Bounds on the lowest ²B₃u and ⁴B₃u levels of HeH₄³⁺ (flat bow tie, R = 2 bohr)

Three electrons move in the continuum around fixed nuclei: the equilateral triangles He–H(1)–H(2) and He–H(3)–H(4), of side R, point in opposite directions from He, in one plane, with H(1) on the same side as H(3), where R = 2. In atomic units Ĥ = h₁ + h₂ + h₃ + 1/r₁₂ + 1/r₁₃ + 1/r₂₃, with h = −∇²/2 − 2/r_He − 1/r_H(1) − 1/r_H(2) − 1/r_H(3) − 1/r_H(4). Energies omit the nuclear repulsion, 2·1/2 + 4·2/2 + 2·1/3.464 + 2·1/4 ≈ 6.077. The point group is D2h, with He at (0, 0, 0) and H(1) at (−1.73, 1.00, 0) and the others placed by symmetry. In each of the sectors ²B₃u (transforming like x) and ⁴B₃u, the levels are E₀ ≤ E₁ ≤ …, with each multiplet counted once. Enclose E₀.

Bounds are rounded outwards (lower ones and ρ down, upper ones up). Percentage gaps come from the printed numbers.

The simplest bound unites the centres. With the hydrogen-like g_A = −∇²/2 − 6/r_A, h = (1/3)g_He + (1/6)g_H(1) + (1/6)g_H(2) + (1/6)g_H(3) + (1/6)g_H(4), so dropping the repulsion and filling each g's shells gives at least −40.5 for doublets (1s² 2s) and −27 for quartets (1s 2s 2p). The states of h below −0.76 are counted by the eigenvalues above 1 of its Birman–Schwinger kernel. Expanding that in 1925 Sturmians, with a bound on the rest, shows that eigenvalue number 34 is at most 0.985, so there are only 33: 9×ag + 5×b₃u + 6×b₂u + 5×b₁u + 3×b₁g + 2×b₂g + 2×b₃g + au. Gaussian orbitals |i⟩ approximate those, and b₃u + b₁g + ag + b₂u more allow for correlation. Bounds on their residuals prove h ≥ Σ eᵢ|i⟩⟨i| − 0.76(1 − P), where P projects on all 37. These are the main ones used below, with their radius about the centre of charge, their mean inverse distance from each kind of centre (which shows where they sit) and their e:

orbital | √⟨r²⟩ | ⟨1/r_He⟩ | ⟨1/r_H(1)⟩ | e
1ag | 0.875 | 1.99 | 0.51 | −4.012
1b₃u | 1.92 | 0.63 | 0.61 | −2.698
2ag | 2.15 | 0.76 | 0.59 | −2.425
1b₂u | 1.93 | 0.64 | 0.53 | −2.362
1b₁u | 1.9 | 0.69 | 0.43 | −2.106
1b₁g | 2.3 | 0.49 | 0.60 | −2.026
3ag | 2.5 | 0.53 | 0.41 | −1.666
2b₃u | 3.0 | 0.52 | 0.42 | −1.483
4ag | 2.7 | 0.44 | 0.37 | −1.440
3b₃u | 3.2 | 0.35 | 0.37 | −1.175

Without repulsion a configuration has its bare energy, the sum of its e. Bazley's projection restores part of the repulsion: by Cauchy–Schwarz, 1/r₁₂ is at least the operator that is (Q r₁₂ Q)⁻¹ on a set Q of orbital pairs and 0 elsewhere. One use of it is to split Ĥ into pairs, as half the sum of hᵢ + hⱼ + 2/rᵢⱼ. Each term is then above −5.718 (³B₃u) as a triplet and −6.183 (¹Ag) as a singlet. That gives (3/4)(−5.718 − 6.183) ≥ −8.926 for doublets, which have on average 3/2 pairs of each kind, and (3/2)(−5.718) ≥ −8.577 for quartets, whose three pairs are all triplets. With the three projected repulsions kept together, a state with an electron outside P is only known to lie above the other two electrons' bound plus that electron's −0.76. That is a ceiling on the bounds, at −7.016 − 0.76 = −7.776 for doublets and −6.197 − 0.76 = −6.957 for quartets. With all pairs in Q, the sectors with the lowest bounds are:

sector | lowest configuration | bare | configurations | E₀ ≥
²B₃u | (1ag)² 1b₃u | −4.012 − 4.012 − 2.698 = −10.722 | 2286 | −8.706
²Ag | (1ag)² 2ag | −4.012 − 4.012 − 2.425 = −10.449 | 2400 | −8.462
²B₂u | (1ag)² 1b₂u | −4.012 − 4.012 − 2.362 = −10.386 | 2338 | −8.379
²B₁g | (1ag)² 1b₁g | −4.012 − 4.012 − 2.026 = −10.050 | 2228 | −8.176
²B₁u | (1ag)² 1b₁u | −4.012 − 4.012 − 2.106 = −10.130 | 1990 | −8.110
⁴B₃u | 1ag 1b₃u 2ag | −4.012 − 2.698 − 2.425 = −9.135 | 1035 | −7.828
⁴B₁g | 1ag 1b₃u 1b₂u | −4.012 − 2.698 − 2.362 = −9.072 | 1042 | −7.660
⁴B₂u | 1ag 2ag 1b₂u | −4.012 − 2.425 − 2.362 = −8.799 | 1043 | −7.495
⁴B₂g | 1ag 1b₃u 1b₁u | −4.012 − 2.698 − 2.106 = −8.816 | 904 | −7.389
⁴B₁u | 1ag 2ag 1b₁u | −4.012 − 2.425 − 2.106 = −8.543 | 905 | −7.182

The next bare energies in ²B₃u are (1ag)² 2b₃u at −9.507, (1ag)² 3b₃u at −9.199 and 1ag 1b₃u 2ag at −9.135. The next bare energies in ⁴B₃u are 1ag 1b₂u 1b₁g at −8.400, 1ag 1b₃u 3ag at −8.376 and 1ag 1b₃u 4ag at −8.150. With Q limited to pairs of the lowest orbitals (52 s in all), the ceiling and the first two levels' bounds are:

orbitals | ²B₃u ceiling | E₀ ≥ | E₁ ≥ | ⁴B₃u ceiling | E₀ ≥ | E₁ ≥
2 | −7.875 | −8.827 | −8.660 | −7.198 | −8.660 | −8.402
3 | −7.841 | −8.801 | −8.565 | −7.135 | −8.402 | −7.891
4 | −7.839 | −8.798 | −8.563 | −6.984 | −7.915 | −7.891
6 | −7.836 | −8.790 | −8.560 | −6.983 | −7.890 | −7.886
9 | −7.826 | −8.763 | −8.242 | −6.967 | −7.863 | −7.648
13 | −7.817 | −8.755 | −8.233 | −6.966 | −7.852 | −7.183
33 | −7.807 | −8.738 | −7.810 | −6.961 | −7.841 | −7.158
35 | −7.801 | −8.727 | ceiling | −6.958 | −7.832 | −7.153
37 | −7.776 | −8.706 | ceiling | −6.957 | −7.828 | −7.150

For a normalized ψ of K symmetrized correlated Gaussians, λ = ⟨Ĥ⟩ is an upper bound and r = (Ĥ − λ)ψ is the residual. If λ < ρ ≤ E₁, then (Ĥ − E₀)(Ĥ − ρ) ≥ 0, which gives Temple's E₀ ≥ λ − ‖r‖²/(ρ − λ). Even with half its kinetic energy, h is certified to stay above −6.8. So with T the electrons' kinetic energy and any s > 0, Ĥ + c ≥ (T + s)/2 for c = 20.4 + s/2. Dividing the product by Ĥ + c discounts the residual's short wavelengths, and gives the weighted bound E₀ ≥ λ − μ(ρ + c)/(ρ − λ) for a certified μ ≥ 2⟨r|(T + s)⁻¹|r⟩. Both norms are rounded up far enough to cover the rounding of λ.

²B₃u has ρ = −7.776, s = 5 and c = 22.9:

K | λ | ‖r‖² | μ | Temple's bound | weighted bound | seconds
1 | −8.176 | 7.54 | 0.525 | −27.1 | −28.027 | 0.2
2 | −8.422 | 6.88 | 0.226 | −19.1 | −13.714 | 0.4
4 | −8.519 | 5.31 | 0.117 | −15.67 | −10.901 | 0.8
8 | −8.569 | 3.63 | 0.0549 | −13.15 | −9.617 | 2.0
16 | −8.593 | 2.74 | 0.0226 | −11.95 | −9.012 | 5.5
32 | −8.603 | 1.57 | 0.00846 | −10.51 | −8.758 | 18
64 | −8.6069 | 0.973 | 0.00259 | −9.78 | −8.6541 | 73

In the last row ρ − λ = 0.8309, so the weighted bound subtracts 0.00259·15.124/0.8309 ≤ 0.0472.

⁴B₃u has ρ = −7.15, s = 5 and c = 22.9:

K | λ | ‖r‖² | μ | Temple's bound | weighted bound | seconds
1 | −7.391 | 6.67 | 0.479 | −35.1 | −38.695 | 0.2
2 | −7.634 | 6.22 | 0.201 | −20.5 | −14.175 | 0.3
4 | −7.727 | 4.34 | 0.0744 | −15.25 | −9.758 | 0.7
8 | −7.766 | 3.15 | 0.0369 | −12.88 | −8.710 | 1.9
16 | −7.783 | 2.16 | 0.0147 | −11.20 | −8.149 | 5.6
32 | −7.790 | 1.20 | 0.00432 | −9.67 | −7.897 | 20
64 | −7.7922 | 0.623 | 0.00125 | −8.763 | −7.8229 | 74

In the last row ρ − λ = 0.6422, so the weighted bound subtracts 0.00125·15.75/0.6422 ≤ 0.0307.

Here are the lower bounds together. In brackets is each one's gap to the best upper bound, relative to the ionization energy (the ion's ground energy, from a separate trial function, less this level's upper bound: −6.933 + 8.606 = 1.673 for ²B₃u) and the mean electron repulsion (1.264 for ⁴B₃u).

method | ²B₃u | ⁴B₃u
united centres | −40.5 (1906%) | −27 (1520%)
bare | −10.722 (126%) | −9.135 (106%)
pairs | −8.926 (19%) | −8.577 (62%)
Bazley, 37 orbitals | −8.706 (5.9%) | −7.828 (2.8%)
Temple | −9.78 (70%) | −8.763 (77%)
weighted | −8.6541 (2.8%) | −7.8229 (2.4%)
E₀ ∈ | [−8.6541, −8.6069] | [−7.8229, −7.7922]

⁴B₃u − ²B₃u is in [0.7840, 0.8619], and the first row whose bound on ⁴B₃u proves that order is "pairs". Adding at least 6.077 for the centres puts ²B₃u above −2.578, at least 0.769 above separated ground-state He + H + H⁺ + H⁺ + H⁺ (at most −(2 − 5/16)² − 1/2 ≤ −3.347, by a screened 1s² trial function). Adding at least 6.077 for the centres puts ⁴B₃u above −1.746, at least 1.254 above separated ground-state He⁺ + H + H + H⁺ + H⁺ (−2 − 1/2 − 1/2 = −3). The lowest doublet is ²B₃u, as the same methods give ²Ag ≥ −8.462, ²B₂u ≥ −8.379, ²B₁g ≥ −8.176 and at least −8.110 in every other sector. The lowest quartet is ⁴B₃u, as the same methods give ⁴B₁g ≥ −7.660, ⁴B₂u ≥ −7.495, ⁴B₂g ≥ −7.389 and at least −7.182 in every other sector. The last trial functions have these means, which are not bounds (Σ runs over the electrons or their pairs, and equivalent centres are averaged):

state | kinetic energy | r₁₂ | Σ1/rᵢⱼ | Σ1/r_He | Σ1/r_H(1)
²B₃u | 3.594 | 2.15 | 1.832 | 3.769 | 1.624
⁴B₃u | 3.994 | 2.82 | 1.264 | 3.177 | 1.674